The transverse-field Ising model on a wheel of 6 with spokes to alternate sites, at Γ = 1

With Pauli matrices on 7 sites, H = C − Γ Σ Xᵢ and C = Σ J ZᵢZⱼ over 9 bonds:
J = 1 on 1–2, 1–6, 1–7, 2–3, 3–4, 3–7, 4–5, 5–6, 5–7
Bound the lowest energy E₀.

Bounds are rounded outwards (lower ones down, upper ones up), and the values g(b) are rounded down before they are summed. Errors come from the printed bounds.

C is least, −9, in 2 configurations, such as {1,3,5} down. So −9 − 7×1 = −16 ≤ E₀ ≤ −9. Give each site half of its bonds' energy, of size at most ½Σ|J|. Xᵢ anticommutes with that, so E₀ ≥ −3×√(1² + 1²) − 4×√(1² + 1.5²) ≥ −11.454.

No off-diagonal element is positive, so E₀ ≥ min Hψ/ψ over configurations, for any ψ > 0 (Barta). Take ψ = r^(C/2) with r = 0.664. If flipping site i raises C by 2bᵢ, then Hψ/ψ = Σ g(bᵢ) with g(b) = −b/2 − 0.664ᵇ, which is at least −1.793 at b = 3, −1.441 at 2, −1.164 at 1, −1 at 0, −1.007 at −1, −1.269 at −2, −1.916 at −3. The worst configuration at each value of C:
C | configurations | down spins of the worst | Hψ/ψ
−9 | 2 | {1,3,5} | 4g(3) + 3g(2) ≥ −11.495
−5 | 6 | {1,2,3,5} | 2g(3) + 2g(2) + 2g(1) + g(−2) ≥ −10.065
−3 | 26 | {1,3} | 2g(3) + g(2) + g(1) + 2g(0) + g(−3) ≥ −10.107
−1 | 30 | {1…5} | g(3) + g(2) + 2g(1) + g(−1) + 2g(−2) ≥ −9.107
1 | 30 | {2,4} | 2g(2) + g(1) + 2g(−1) + g(−2) + g(−3) ≥ −9.245
3 | 26 | {1} | g(3) + 2g(0) + g(−1) + g(−2) + 2g(−3) ≥ −9.901
5 | 6 | {2} | g(2) + 2g(−1) + 2g(−2) + 2g(−3) ≥ −9.825
9 | 2 | {} | 3g(−2) + 4g(−3) ≥ −11.471
So Barta's bound is E₀ ≥ −11.495.

The eigenvector certifies −10.46362 ≤ E₀ ≤ −10.46361. It has mean X ≈ 0.44, and weight ≈ 0.71 on the 2 minima of C. Optimized Barta and Rayleigh bounds, with sizes counted after symmetry, and errors from that upper end relative to the 1.46361 that it gains below −9:
  log ψ ∝ C (1 parameter): −11.492 (70%) and −10.244 (15%)
  a weight per bond (2 parameters): −11.453 (68%) and −10.245 (15%)
  + ZᵢZⱼ at distance 2 (5 parameters): −10.707 (17%) and −10.412 (3.5%)
  + all ZᵢZⱼ (6 parameters): −10.611 (10%) and −10.427 (2.5%)
  + any function of each bᵢ (8 parameters): −10.528 (4.4%) and −10.449 (1.0%)
Minimizing ⟨H⟩ subject only to ⟨O†O⟩ ≥ 0 needs no enumeration. It gives −10.697 (16%; 21 moments) with O spanned by 1 and single Paulis, −10.697 (16%; 33 moments) with bond ZZ too and −10.485 (1.5%; 136 moments) with all bond strings.

The two simple lower bounds at other fields, each retuned:
Γ | anticommutation ≥ | r | Barta ≥ | E₀ ≤
0.25 | −9.18 | 0.42 | −9.21 | −9.08
3 | −22.91 | 0.851 | −22.92 | −21.80
10 | −70.60 | 0.9514 | −70.61 | −70.22